Coupled CH₃ tops in N-ethylmethylamine

In N-ethylmethylamine (SMILES CCNC), with the dihedral C–C–N–C near 180°, top 1 is a CH₃ on C and top 2 a CH₃ on N. Let φᵢ be top i's angle from the potential's minimum, right-handed about the bond that points out to it. With pᵢ = −i∂/∂φᵢ, yᵢ = 1 − cos 3φᵢ and sᵢ = sin 3φᵢ, the model on the torus is, in cm⁻¹,

H = 6.29p₁² + 6.35p₂² − 2.1p₁p₂ + 580y₁ + 571y₂ + 12y₁y₂ − 14s₁s₂.

The potential was fitted to MP2/def2-TZVP energies of relaxed structures (rms error 2 cm⁻¹), and the kinetic terms come from the moments of inertia; the rounded numbers define H. Each pᵢ is conserved modulo 3. Let E(σ₁,σ₂) be the lowest level with pᵢ ≡ σᵢ, and bound E(0,0), E(1,0), E(0,1), E(1,1) and E(1,−1) well enough to order them. All claims are about this model, not about experiment.

Bounds, including derived ones and the separated tops' levels, are rounded outwards (lower ones down, upper ones up), unless marked ≈. The percentage comes from the printed numbers.

First separate the tops, using −2.1p₁p₂ ≥ −1.05(p₁² + p₂²), 12y₁y₂ ≥ 0 and −14s₁s₂ ≥ −7(s₁² + s₂²). Then H ≥ h₁ + h₂, with h₁ = 5.24p₁² + 580y₁ − 7s₁² and h₂ = 5.3p₂² + 571y₂ − 7s₂². Plane waves with a bounded tail give their two lowest levels from below: h₁ has 112.703 and 332.092 for σ = 0, and 112.703 and 332.091 for σ = ±1; h₂ has 112.405 and 331.125 for σ = 0, and 112.405 and 331.125 for σ = ±1. The sum of the two tops' lowest levels bounds a sector's lowest level. The smaller sum with one top excited, β, bounds its next level.

In every sector the separable bound is 225.108, and β = 443.828.

Against the upper bound E(0,0) ≤ 248.050425 found below, this is 22.9 too low (9.2% of E(0,0), in 400 ms), whereas the product state closest to the last Ritz vector below gives E(0,0) ≤ 248.70, 0.65 higher. Switching on one coupling at a time (uncertified), −2.1p₁p₂ moves the level by −0.84 and leaves a slack of 20; 12y₁y₂ moves the level by 0.15 and leaves a slack of 0.15; −14s₁s₂ moves the level by −0.014 and leaves a slack of 2.6.

In waves with pᵢ = σᵢ + 3kᵢ, the diagonal is the kinetic energy plus 1163, and the elements for a step in (p₁, p₂) are −296 for ±(3, 0), −291.5 for ±(0, 3), 6.5 for ±(3, 3) and −0.5 for ±(3, −3). Keep |kᵢ| ≤ M. The Ritz vector's mean and variance, evaluated exactly, go into Temple's inequality with β. In the table it first beats the separable bound at M = 3, where it is 249.500 − 1750.0/(443.828 − 249.500) ≈ 240.49 for E(0,0). Differences between sectors are taken before the levels' bounds are rounded.

M | E(0,0) | E(1,0) − E(0,0) | E(0,1) − E(0,0) | E(1,1) − E(1,−1) | time
1 | [−1144, 394] | [−1698, 1542] | [−1699, 1542] | [−1852, 1968] | 10 ms
2 | [180, 268] | [−90, 89] | [−90, 89] | [−97, 98] | 20 ms
3 | [240.4, 249.6] | [−11, 10] | [−11, 10] | [−12, 12] | 30 ms
4 | [247.62, 248.11] | [−0.7, 0.5] | [−0.6, 0.5] | [−0.8, 0.8] | 50 ms
5 | [248.039, 248.052] | [−0.018, 0.014] | [−0.018, 0.013] | [−0.025, 0.025] | 70 ms
6 | [248.05025, 248.05044] | [−0.00027, 0.00022] | [−0.00024, 0.00022] | [−0.00041, 0.00041] | 100 ms
7 | [248.050423, 248.050425] | [2.47×10⁻⁵, 2.92×10⁻⁵] | [3.17×10⁻⁵, 3.59×10⁻⁵] | [−4.0×10⁻⁶, 4.0×10⁻⁶] | 100 ms
8 | [248.050424, 248.050425] | [2.7545×10⁻⁵, 2.7570×10⁻⁵] | [3.4270×10⁻⁵, 3.4293×10⁻⁵] | [−2.4×10⁻⁸, 2.4×10⁻⁸] | 200 ms
9 | [248.050424, 248.050425] | [2.7561×10⁻⁵, 2.7562×10⁻⁵] | [3.4285×10⁻⁵, 3.4286×10⁻⁵] | [−1.6×10⁻¹⁰, 0.3×10⁻¹⁰] | 200 ms
10 | [248.050424, 248.050425] | [2.7561×10⁻⁵, 2.7562×10⁻⁵] | [3.4285×10⁻⁵, 3.4286×10⁻⁵] | [−6.650×10⁻¹¹, −6.602×10⁻¹¹] | 300 ms
11 | [248.050424, 248.050425] | [2.7561×10⁻⁵, 2.7562×10⁻⁵] | [3.4285×10⁻⁵, 3.4286×10⁻⁵] | [−6.6265×10⁻¹¹, −6.6263×10⁻¹¹] | 400 ms

The sign of E(1,0) − E(0,0) is fixed at M = 7, the sign of E(0,1) − E(0,0) is fixed at M = 7 and the sign of E(1,1) − E(1,−1) is fixed at M = 10. The last row's bounds also put E(0,1) − E(1,0) in [6.7234×10⁻⁶, 6.7235×10⁻⁶] and E(1,1) − E(0,1) in [2.7561×10⁻⁵, 2.7562×10⁻⁵], so the order in N-ethylmethylamine is E(0,0) < E(1,0) < E(0,1) < E(1,1) < E(1,−1). The splitting E(1,0) − E(0,0) is 826.25 to 826.29 kHz. For independent tops the splittings would add; here the mean of E(1,±1) departs from that by an amount in [−7.21×10⁻¹¹, −7.20×10⁻¹¹]. Alone, and uncertified, −2.1p₁p₂ would make E(1,1) − E(1,−1) equal to −8.0×10⁻¹¹, and −14s₁s₂ to 8.2×10⁻¹⁶.

Gaps and ratios use the printed bounds unless stated. Intermediate decimals and uncertified values are each rounded from full precision. The conclusions use the row M = 11.